Proving the ground-state spin of an eight-site piece of the triangular lattice as the repulsion varies

The sites, with one orbital each, lie on a triangular grid:

   1
 2   3   4   5
       6   7
         8

The 12 nearest-neighbour bonds are 1–2–3–4–5, 6–7–8, 1–3, 3–6, 4–6, 4–7, 5–7 and 6–8. The Hamiltonian is H = −t Σ hᵢⱼ + U Σ nᵢ↑nᵢ↓, where hᵢⱼ = Σσ (c†ᵢσ cⱼσ + h.c.) hops along a bond. Here t = −1, so energies are in units of |t|.

E(S) is the finite model's lowest energy with four electrons and total spin S. Which spin is lowest at each point of 0.5 ≤ U ≤ 4?

Lower bounds are rounded down, intervals where the spin is proved are rounded inwards, and those that contain a crossing outwards. Percentages come from the printed intervals.

The one-electron levels are −1.845, −1.618, −1.378, −1, 0, 0.618, 1.885 and 3.338, so four free electrons close a shell below a gap of 0.240. Values on a grid prove nothing in between, but each E is a minimum of functions linear in U, and so is concave. It therefore lies above the chord through any two lower bounds, between their points, and below the straight line ⟨H(U)⟩ of any one trial state, whose slope is that state's number of doubly occupied sites. The lower bounds below come from verified Cholesky factorizations (the numbers of multiplets are 336 for S = 0, 378 for S = 1 and 70 for S = 2; 0.5 s in all), and the lines from the lowest state at each point, rounded upwards.

U | E(0) ≥ | line above E(0) | E(1) ≥ | line above E(1) | E(2) ≥ | line above E(2)
0.5 | −6.5805 | −6.8916 + 0.6224U | −6.4651 | −6.6704 + 0.4108U | −5.8412 | −5.8411
1.2 | −6.2098 | −6.7404 + 0.4423U | −6.2071 | −6.6003 + 0.3278U | −5.8412 | −5.8411
1.25 | −6.1880 | −6.7265 + 0.431U | −6.1909 | −6.5936 + 0.3223U | −5.8412 | −5.8411
2 | −5.9199 | −6.5078 + 0.2941U | −5.9781 | −6.4736 + 0.2478U | −5.8412 | −5.8411
2.6 | −5.7664 | −6.3435 + 0.222U | −5.8443 | −6.3648 + 0.2003U | −5.8412 | −5.8411
3 | −5.7101 | −5.9391 + 0.0764U | −5.7851 | −5.8756 + 0.0303U | −5.8412 | −5.8411
4 | −5.6488 | −5.8451 + 0.0492U | −5.7633 | −5.827 + 0.016U | −5.8412 | −5.8411

The lines above E(1) from U = 1.25 and 2 meet at U ≈ 1.61074, at a height of −6.0745. The nearest rival chord, under E(0), is at −6.0590 there and clears both ends too, so S = 1 on that whole interval. Between U = 1.2 and 1.25, the chord under E(1) minus the line −6.7404 + 0.4423U above E(0) goes from 0.00254 to −0.003375, which gives S = 0 from 1.2 up to 1.221. Between U = 1.25 and 1.2, the chord under E(0) minus the line −6.5936 + 0.3223U above E(1) goes from 0.002725 to −0.00296, which gives S = 1 from 1.25 down to 1.227. Between U = 3 and 2.6, the chord under E(1) minus the line −5.8411 above E(2) goes from 0.0560 to −0.0032, which gives S = 2 from 3 down to 2.622. The points were chosen one at a time, each near the middle of a long stretch that was still open. Using every interval's chords and the lines from its two ends, they decide this much:

point added | proved | share of the range left open
0.5 and 4 | S = 0 on (0.5, 0.77); S = 2 on (3.62, 4) | 81%
2 | S = 0 on (0.5, 0.88); S = 1 on (1.7, 2.51); S = 2 on (3.28, 4) | 45%
1.2 | S = 0 on (0.5, 1.21); S = 1 on (1.29, 2.51); S = 2 on (3.28, 4) | 24%
3 | S = 0 on (0.5, 1.21); S = 1 on (1.29, 2.55); S = 2 on (2.71, 4) | 6.9%
2.6 | S = 0 on (0.5, 1.216); S = 1 on (1.283, 2.614); S = 2 on (2.622, 4) | 2.1%
1.25 | S = 0 on (0.5, 1.221); S = 1 on (1.227, 2.614); S = 2 on (2.622, 4) | 0.40%

The singlet and the triplet cross somewhere in 1.221 ≤ U ≤ 1.227. At U = 1.2 their lines' slopes are 0.4423 and 0.3278, so raising U favours the triplet. The triplet and the quintet cross somewhere in 2.614 ≤ U ≤ 2.622. At U = 2.6 their lines' slopes are 0.2003 and 0, so raising U favours the quintet.